A two-electron Si quantum dot in a magnetic field

Two electrons move in a continuous plane with ħω₀ = 3 meV of parabolic confinement and a perpendicular field of 3 T. Si is modelled by one band with m* = 0.19, dielectric constant 11.7 and |g*| = 2, taking 1 hartree = 27211.4 meV and μ_B = 0.057884 meV/T as exact. Is the ground state a singlet or a triplet?

Bounds on ε, on energies and on the fields at which levels change order are rounded outwards (lower ones down, upper ones up). Percentages come from the printed bounds.

In meV, ½ħω_c = 0.057884 × 3/0.19 = 0.9139579, ħω = √(3² + 0.9139579²) = 3.136131, and the effective hartree is 27211.4 × 0.19/11.7² = 37.76876. So the relative motion is p² + r²/4 + λ/r with λ = √(37.76876/3.136131) = 3.470318. If λ/r raises its lowest level of angular momentum m by ε, the energy is 3.136131(2 + m + ε) − 0.9139579m, less 2 × 0.057884 × 3 = 0.347304 for the triplets of odd m. Only m ≥ 0 can win.

In the free state, Bazley gives ε ≥ min(λ/⟨r⟩, 2), and first order ε ≤ λ⟨r⟩/(2m + 1). The tangent 1/r ≥ 3/2a − r²/2a³ leaves an oscillator.
m | ⟨r⟩ | Bazley | a | tangent | first order
0 | √(π/2) | 2.000 | 2.1 | 2.4788 + 1(√0.2506 − 1), so 1.979 | 4.350
1 | (3/2)√(π/2) | 1.845 | 2.4 | 2.1689 + 2(√0.4979 − 1), so 1.580 | 2.175
2 | (15/8)√(π/2) | 1.476 | 2.7 | 1.9280 + 3(√0.6474 − 1), so 1.341 | 1.632

Now let f be that state times n powers of r. Rayleigh–Ritz gives upper bounds, and the inner projection λ/r ≥ λ|g⟩⟨g|r|g⟩⁻¹⟨g|, on the functions g = (free Hamiltonian − energy)f, gives lower ones.
m | at λ = 0 | simple bounds | n = 8
0 | 6.272 | [12.544, 19.915] | [14.34418, 14.34419]
1 | 8.147 | [13.933, 14.969] | [14.01992, 14.01993]
2 | 10.717 | [15.345, 15.835] | [15.46467, 15.46468]
The tangent at a = 3 puts m = 3 above 16.301 even with the Zeeman term, and rises by about 1.8 for each further m. So the ground state is the m = 1 triplet, with the m = 0 singlet 0.32425 to 0.32427 meV higher. Of the listed m, the simple bounds would leave m = 0 and 1 open.

The first five m have these energies at other fields, where a higher m may lie lower.
B (T) | ħω | λ | m = 0 | m = 1 | m = 2 | m = 3 | m = 4
0 | √(9 + 0²) = 3.000 | 3.548 | [13.844, 13.845] | [14.728, 14.729] | [16.636, 16.637] | [18.977, 18.978] | [21.531, 21.532]
0.75 | √(9 + 0.2285²) = 3.009 | 3.543 | [13.876, 13.877] | [14.448, 14.449] | [16.221, 16.222] | [18.254, 18.255] | [20.674, 20.675]
1.5 | √(9 + 0.4570²) = 3.035 | 3.528 | [13.972, 13.973] | [14.238, 14.239] | [15.889, 15.890] | [17.630, 17.631] | [19.931, 19.932]
4.5 | √(9 + 1.371²) = 3.298 | 3.384 | [14.934, 14.935] | [14.044, 14.045] | [15.329, 15.330] | [16.037, 16.038] | [18.014, 18.015]
6 | √(9 + 1.828²) = 3.513 | 3.279 | [15.708, 15.709] | [14.274, 14.275] | [15.440, 15.441] | [15.705, 15.706] | [17.596, 17.597]
9 | √(9 + 2.7419²) = 4.0642 | 3.048 | [17.659, 17.660] | [15.197, 15.198] | [16.223, 16.224] | [15.712, 15.713] | [17.545, 17.546]

These selected pairs of levels provably change order:
m | n | between (T) | width/upper end | time
0 and 1 | 2 | 1.38 and 6.56 | 79% | 0.38 s
0 and 1 | 3 | 2.161 and 2.177 | 0.73% | 0.22 s
0 and 1 | 4 | 2.16819 and 2.16824 | 0.0023% | 0.18 s
0 and 1 | 6 | 2.16820 and 2.16821 | 0.00046% | 0.16 s
1 and 3 | 8 | 11.09776 and 11.09777 | 9.0×10⁻⁵% | 0.26 s